The spinless Salpeter equation for a particle of mass 5 in a sum of two powers

In the continuum in three dimensions (ħ = c = 1), H = √(p² + 25) + V(r), with V = √r − 4/√r. Bound the lowest level E for ℓ = 0, 1 and 2. Gaps are relative to the kinetic energy, without the rest mass.

Bounds are rounded outwards (lower ones down, upper ones up). Gaps and other percentages come from the printed numbers.

Two local substitutes for the root give lower bounds. One is Herbst's inequality, which in the sector ℓ is |p| ≥ C/r with C = 2Γ(ℓ/2 + 1)²/Γ(ℓ/2 + ½)². It's applied after √(p² + 25) ≥ s|p| + 5√(1 − s²) for any s in [0, 1]. The other uses that the square root is operator monotone: for any φ(r), 25 + p² ≥ M = 25 + φ′ + (2ℓ + 2)φ/r − φ², so H ≥ V + √M if M ≥ 0. From above, the root lies below each tangent (25 + p² + μ²)/(2μ), which gives a Schrödinger operator, and Ritz's method can take it exactly in momentum space. All bounds are proved in interval arithmetic. Brackets show the gap to the best bound on the other side.

For ℓ = 0, where the kinetic energy is about 3.83 (uncertified):
- With C = 2/π and s = 0.87, V + 0.87C/r ≥ −6.948, with its minimum at r ≈ 0.074, and the mass adds about 2.465, so E ≥ −4.49 (77%).
- φ = 4/(0.5 + r) gives M = 25 + 8/(r(0.5 + r)) − 20/(0.5 + r)² and E ≥ −2.24 (18%), tightest at r ≈ 0.13.
- φ = 4/(0.5 + r) + 2.8r/√(0.25 + r²) gives M = 25 + 8.4/√(0.25 + r²) + 8/(r(0.5 + r)) − 7.84r²/(0.25 + r²) − 22.4r/((0.5 + r)√(0.25 + r²)) − 20/(0.5 + r)² − 2.8r²/(0.25 + r²)^(3/2) and E ≥ −1.93 (10%), tightest at r ≈ 0.21.
- The best φ solves a Klein–Gordon problem: a validated node count shows 25 + p² ≥ max(−1.77 − V, 0)², so E ≥ −1.77 (6.2%).
- The nonrelativistic tangent μ = 5 adds 5 to the level of p²/10 + V, at most −5.454, so E ≤ −0.45 (34%).
- The tangent μ = 8.1 adds about 5.593 to the level of p²/16.2 + V, at most −6.578, so E ≤ −0.98 (21%).
- The radial function e^(−8r) has ⟨V⟩ = −369√π/64 ≈ −10.219 and ⟨p²⟩ = 64, so Jensen's inequality would put its kinetic term below 9.434. Its momentum density, ∝ p²/(p² + 64)⁴, gives about 8.719, so E ≤ −1.50 (7.0%).
- Polynomials of 4, 6 and 8 terms times e^(−15r) give E ≤ −1.5074, −1.5302 and −1.5318 (1.8 s).
So −1.77 ≤ E ≤ −1.5318, a gap of 6.2%. The last Ritz step gained 0.67% of that.

For ℓ = 1, where the kinetic energy is about 2.17 (uncertified):
- With C = π/2 and s = 0.74, V + 0.74C/r ≥ −2.882, with its minimum at r ≈ 0.29, and the mass adds about 3.363, so E ≥ 0.48 (45%).
- φ = 4.9 gives M = 19.6/r + 0.99 and E ≥ 1.378 (3.1%), tightest at r ≈ 0.39.
- φ = 4.66 + 0.757r e^(−0.5r) gives M = 18.64/r + 3.2844 + 3.785e^(−0.5r) − 7.43374r e^(−0.5r) − 0.573049r²e^(−r) and E ≥ 1.412 (1.6%), tightest at r ≈ 0.34 and 1.3.
- The best φ gives E ≥ 1.420 (1.2%).
- The nonrelativistic tangent μ = 5 adds 5 to the level of p²/10 + V, at most −3.1382, so E ≤ 1.862 (20%).
- The tangent μ = 7 adds about 5.2857 to the level of p²/14 + V, at most −3.6835, so E ≤ 1.603 (8.4%).
- The radial function r e^(−5.4r) has ⟨V⟩ = −301√30 √π/512 ≈ −5.7073 and ⟨p²⟩ = 29.16, so Jensen's inequality would put its kinetic term below 7.3594. Its momentum density, ∝ p⁴/(p² + 29.16)⁶, gives about 7.1537, so E ≤ 1.447 (1.2%).
- Polynomials of 4, 6 and 8 terms times r e^(−8r) give E ≤ 1.44639, 1.44576 and 1.44575 (1.9 s).
So 1.420 ≤ E ≤ 1.44575, a gap of 1.2%. The last Ritz step gained under 0.1% of that.

For ℓ = 2, where the kinetic energy is about 1.68 (uncertified):
- With C = 8/π and s = 0.67, V + 0.67C/r ≥ −1.551, with its minimum at r ≈ 0.56, and the mass adds about 3.712, so E ≥ 2.16 (32%).
- φ = 4.3 gives M = 25.8/r + 6.51 and E ≥ 2.641 (3.4%), tightest at r ≈ 0.69.
- φ = 3.6 + 1.38r e^(−0.5r) gives M = 21.6/r + 12.04 + 9.66e^(−0.5r) − 10.626r e^(−0.5r) − 1.9044r²e^(−r) and E ≥ 2.6880 (0.57%), tightest at r ≈ 0.51 and 1.0.
- The best φ gives E ≥ 2.6907 (0.41%).
- The nonrelativistic tangent μ = 5 adds 5 to the level of p²/10 + V, at most −2.04465, so E ≤ 2.9554 (16%).
- The tangent μ = 6.6 adds about 5.19394 to the level of p²/13.2 + V, at most −2.42072, so E ≤ 2.7733 (4.9%).
- The radial function r² e^(−4.6r) has ⟨V⟩ ≈ −3.99425 and ⟨p²⟩ = 21.16, so Jensen's inequality would put its kinetic term below 6.79412. Its momentum density, ∝ p⁶/(p² + 21.16)⁸, gives about 6.69237, so E ≤ 2.6982 (0.45%).
- Polynomials of 4, 6 and 8 terms times r² e^(−6r) give E ≤ 2.697628, 2.697618 and 2.697618 (1.8 s).
So 2.6907 ≤ E ≤ 2.697618, a gap of 0.41%. The last Ritz step gained under 0.1% of that.

The step from ℓ = 0 to ℓ = 1 is therefore between 2.95 and 3.22.